Sturmian bounds for He₂H₂⁵⁺ as an uneven chain

Nuclei 1–4, of charges 1, 2, 2, 1, are fixed on the z axis at 0, 2.25, 3.75 and 6. An electron in ℝ³, at distances r₁, …, r₄ from them, has H = −½Δ − 1/r₁ − 2/r₂ − 2/r₃ − 1/r₄ in atomic units. We enclose its ground energy E.

Bounds are rounded outwards (lower ones down, upper ones up), and the ratios Mv/v up for E's lower bound and down for its upper one. Gaps and percentages of −E come from the printed bounds.

The point group D∞h makes the sites within {1,4} and {2,3} equivalent. The table gives the distances Rᵢⱼ, the potential of the other charges Zⱼ, and ⟨H⟩ (rounded up) in each nucleus's own 1s orbital. Distances, overlaps and matrices are shown rounded, but used unrounded.
site | to 1 | to 2 | to 3 | to 4 | Σ Zⱼ/Rᵢⱼ | 1s energy
1 | 0 | 2.25 | 3.75 | 6 | 1.59 | −2.05
2 | 2.25 | 0 | 1.5 | 3.75 | 2.04 | −4.03
Site 2 gives E ≤ −4.03, and merging all 6 units of charge gives E ≥ −18.

In the inner product of −½Δ + k²/2, k/rᵢ = Σₙ Pᵢₙ/n, where Pᵢₙ projects on the n² Sturmians of shell n about site i (hydrogen orbitals, all with exponent k). So H ≥ −k²/2 exactly when K = Σ ZᵢPᵢₙ/n is at most k (Birman–Schwinger). Past shell N, replacing 1/n by 1/(N+1) raises K and gives a lower bound on E, while replacing it by 0 gives an upper bound. As Σₙ Pᵢₙ = 1, either leaves a finite matrix.

For N = 1, K ≤ 3 + ½Σ ZᵢPᵢ₁, and that sum's nonzero eigenvalues are those of Mᵢⱼ = S(Rᵢⱼ)Zⱼ, with the overlap S(R) = (1+kR)e^(−kR). For a positive v, the top one lies between the least and greatest (Mv)ᵢ/vᵢ (Collatz–Wielandt). At k = 4.1, S(1.5) = 0.015, S(2.25) = 0.0010 and the rest are under 0.0005. Here are M, with its columns summed over equivalent sites, and a v:
M | 1,4 | 2,3 | v | Mv/v
1 | 1.000 | 0.002 | 1 | 1.003
2 | 0.001 | 2.031 | 1 | 2.032
So K ≤ 3 + 2.032/2 ≤ 4.1, and E ≥ −8.405.
For the upper bound, K ≥ Σ ZᵢPᵢ₁. At k = 2.25, S(1.5) = 0.150, S(2.25) = 0.038, S(3.75) = 0.0020 and the rest are under 0.0005. With v = 1 on {2,3} alone the least ratio is 2.299. So K reaches 2.299 ≥ 2.25, and E ≤ −2.53125.

For N = 2, K ≤ 2 + Σ Zᵢ(2Pᵢ₁/3 + Pᵢ₂/6). The ground state is positive, hence symmetric, which leaves 6 functions: the 1s, the 2s and the 2p that points away from the centroid, each summed over equivalent sites and divided by the root of their number. With w = kR, overlaps along a bond are e^(−w) times −2w²/3 (1s, 2s), 1+w−2w²/3+w³/3 (2s, 2s), 2w(1+w)/3 (1s, facing 2p), w(1+w−w²)/3 (2s, facing 2p), 1+w−w³/3 (parallel 2pσ) and 1+w+w²/3 (2pπ). At k = 3.4, let G be the Gram matrix, and d be 3.4 − 2 divided by 2Zᵢ/3 or Zᵢ/6. Then G ≤ diag(d) proves K ≤ k.
G | 1s on 1,4 | 2s on 1,4 | 2p on 1,4 | 1s on 2,3 | 2s on 2,3 | 2p on 2,3 | d
1s on 1,4 | 1.000 | −4×10⁻⁷ | −4×10⁻⁷ | 0.004 | −0.019 | 0.021 | 2.1
2s on 1,4 | −4×10⁻⁷ | 1.000 | 4×10⁻⁶ | −0.019 | 0.058 | −0.059 | 8.4
2p on 1,4 | −4×10⁻⁷ | 4×10⁻⁶ | 1.000 | −0.021 | 0.062 | −0.065 | 8.4
1s on 2,3 | 0.004 | −0.019 | −0.021 | 1.037 | −0.106 | −0.126 | 1.05
2s on 2,3 | −0.019 | 0.058 | 0.062 | −0.106 | 1.201 | 0.206 | 4.2
2p on 2,3 | 0.021 | −0.059 | −0.065 | −0.126 | 0.206 | 1.232 | 4.2
diag(d) − G has the positive pivots 1.10, 7.40, 7.40, 0.0127, 2.11 and 0.962, so E ≥ −5.78.

More shells, with k tuned, give these bounds in interval arithmetic. Only functions invariant under D∞h are needed, as the ground state is positive.
N | functions | tail 6/(N+1) | lower | upper | gap/(−E) | time
1 | 2 | 3 | −8.07 | −2.61 | 126% | 10 ms
2 | 6 | 2 | −5.77 | −3.13 | 61% | 10 ms
3 | 12 | 3/2 | −4.98 | −3.53 | 33% | 10 ms
4 | 20 | 6/5 | −4.66 | −3.78 | 20% | 10 ms
6 | 42 | 6/7 | −4.44 | −4.13 | 7.2% | 20 ms
8 | 72 | 2/3 | −4.39 | −4.25 | 3.2% | 20 ms
12 | 156 | 6/13 | −4.353 | −4.308 | 1.0% | 40 ms
16 | 272 | 6/17 | −4.345 | −4.323 | 0.51% | 80 ms
20 | 420 | 2/7 | −4.341 | −4.329 | 0.28% | 0.2 s
From N = 12 to 20 the gap falls like N^−2.6. The upper bound passes site 2's −4.03 by N = 6. An uncertified Ritz calculation in 226 Gaussians gives −4.336.

A cut only misprices the weight beyond it. Here, uncertified, are the N = 20 trial state's weights ⟨Pᵢₙ⟩ in percent, the Gaussians' ⟨1/rᵢ⟩ = −∂E/∂Zᵢ, and the same derivative of the N = 2 lower bound.
site | n=1 | 2 | 3 | 4 | 5 | 6 | 7 | n>7 | ⟨1/rᵢ⟩ | at N=2
1 | <0.1 | 0.4 | 3.0 | 11.7 | 21.7 | 20.9 | 13.1 | 29.2 | 0.347 | 1.04
2 | 47.1 | 18.9 | 15.9 | 8.8 | 3.0 | 1.8 | 1.1 | 3.4 | 1.39 | 2.13
So ⟨−½Δ⟩ ≈ −4.336 + 2×0.347 + 4×1.39 ≈ 1.9. Cutting only some sites from 20 shells to 2 drops the lower bound from −4.341 to −5.196 for {1,4} (20% of −E) and −4.643 for {2,3} (7.0%).

Taking one nucleus away, with the others fixed, releases its repulsion less the rise in E:
removed | N | new E | repulsion lost | net energy released
1 | 16 | [−4.004, −3.990] | [1.588, 1.589] | [1.237, 1.264]
2 | 16 | [−2.725, −2.701] | [4.088, 4.089] | [2.448, 2.485]
Losing nucleus 2 provably releases most among these.